Consistent marginals for a spin-½ chain with XXZ, XX, XZ and Z terms

Each site n ∈ ℤ has a spin ½, with Pauli matrices Xₙ, Yₙ, Zₙ, and

H = Σₙ [XₙXₙ₊₁Zₙ₊₂ − 1.5 XₙXₙ₊₁ − XₙZₙ₊₁ + Zₙ].

Bound the ground-state energy per site, e, by requiring a cluster's density matrix to look translation invariant.

Gaps and percentages come from the printed, rounded numbers, unless stated otherwise.

On sites 1, 2, 3, sharing each term equally among its copies gives

K = X₁X₂Z₃ − (3/4) (X₁X₂ + X₂X₃) − (1/2) (X₁Z₂ + X₂Z₃) + (1/3) (Z₁ + Z₂ + Z₃),

whose translates add up to H. The lowest of the 8 levels of K is −2.9045. So e ≥ −2.905 (bounds are verified and rounded outwards). Averaged over translations, the true state has the same reduced density matrix (marginal) on sites 1, 2 and on 2, 3, and minimizing ⟨K⟩ under that condition raises the bound to −2.50001. To see what matters, each row below requires one more operator to have the same mean on all its copies in the cluster. Each was picked for its gain and simplicity, from up to 13 tried at that step.

operator | copies' means in the previous optimal density matrix | e ≥ | part of the full gain so far | lost if only this row is dropped (from unrounded values)
Zₙ | −0.20, −0.33, −0.93 | −2.556 | 86% | 12%
XₙZₙ₊₁ | 0.40, 0.62 | −2.509 | 98% | 8%
Xₙ | −0.806, −0.826, −0.804 | −2.502 | 99.5% | 2%

The multipliers of these conditions add terms that cancel between translates. Rounded, they give the certificate

K′ = X₁X₂Z₃ − 0.75 X₁X₂ − 0.75 X₂X₃ − 0.9 X₁Z₂ − 0.1 X₂Z₃ + 0.9 Z₁ + 0.1 Z₂ + 0.1 X₁ − 0.5 X₂ + 0.4 X₃.

The lowest of the 8 levels of K′ is −2.5149. So e ≥ −2.515. The last row's −2.502 uses the multipliers before rounding, and the full −2.50001 uses all the conditions, in separate certificates.

On sites 1…4, equal shares give −2.6885, and equal marginals on 1, 2, 3 and on 2, 3, 4 give −2.4656.

operator | copies' means in the previous optimal density matrix | e ≥ | part of the full gain so far | lost if only this row is dropped (from unrounded values)
Zₙ | −0.30, −0.32, −0.58, −0.92 | −2.49481 | 87% | 8%
XₙXₙ₊₁ | 0.73, 0.66, 0.62 | −2.4720 | 97% | 3%
ZₙZₙ₊₁ | 0.232, 0.256, 0.236 | −2.4690 | 98% | 1%

Rounded, the multipliers of these conditions give

K″ = 0.5 X₁X₂Z₃ + 0.5 X₂X₃Z₄ + 0.24 X₁X₂ − 1.22 X₂X₃ − 0.52 X₃X₄ − 0.34 X₁Z₂ − 0.32 X₂Z₃ − 0.34 X₃Z₄ + 0.02 Z₁ + 0.66 Z₂ + 0.68 Z₃ − 0.36 Z₄ − 0.1 Z₁Z₂ + 0.2 Z₂Z₃ − 0.1 Z₃Z₄.

The lowest of the 16 levels of K″ is −2.4692. So e ≥ −2.4692. The last row's −2.4690 uses the multipliers before rounding, and the full −2.4656 uses all the conditions, in separate certificates.

Matrix-product states of bond dimension χ give e ≤ −2.4531 (χ = 2), −2.456739 (χ = 4) and −2.456740 (χ = 8 to 32). The best product state found has −2.439635, so the correlation energy is about 0.017105. The table's three lower bounds impose no condition, equal means for the terms of H, and equal marginals. The gap from the third to −2.456740 is given relative to the correlation energy.

cluster | states | no condition | terms of H | marginals | gap | time
1, 2, 3 | 8 | −2.905 | −2.506 | −2.50001 | 253% | 0.01 s
1…4 | 16 | −2.6885 | −2.471 | −2.4656 | 52% | 0.01 s
1…5 | 32 | −2.604 | −2.46071 | −2.45763 | 5.2% | 0.03 s
1…6 | 64 | −2.571 | −2.4587 | −2.456840 | 0.58% | 0.1 s
1…7 | 128 | −2.550 | −2.45771 | −2.456824 | 0.49% | 3 s

Hence −2.456824 ≤ e ≤ −2.456740. The lower bound comes from the marginals on sites 1…7, by a separate certificate that is not printed. On sites 1…7, operators outside H close 91% of the gap left at −2.45771.

uncertified mean | optimum on 3 spins | on 7 | trial state
XₙXₙ₊₁Zₙ₊₂ | −0.500 | −0.413 | −0.412
XₙXₙ₊₁ | 0.667 | 0.697 | 0.697
XₙZₙ₊₁ | 0.500 | 0.469 | 0.469
Zₙ | −0.500 | −0.529 | −0.529
Xₙ | −0.833 | −0.842 | −0.843

The optimum has entropy under 0.01 bits on sites 1, 2, 3 but 0.11 on 1, 2, a drop that no translation-invariant state can have. On 1…7 the drop is 0.026 bits.

With coefficient g on O = Zₙ, equal marginals within sites 1…6 and freshly optimized trial states with χ ≤ 16 give:

g | e ≥ | e ≤ | product state | gap | ⟨O⟩ at the optimum | in the trial state
0.25 | −2.09616 | −2.09604 | −2.06960 | 0.45% | −0.433 | −0.433
0.5 | −2.20835 | −2.20822 | −2.18491 | 0.56% | −0.465 | −0.465
1 | −2.456840 | −2.456740 | −2.439635 | 0.58% | −0.529 | −0.529
1.5 | −2.737361 | −2.737297 | −2.724049 | 0.48% | −0.593 | −0.593
2 | −3.049667 | −3.049635 | −3.035591 | 0.23% | −0.656 | −0.656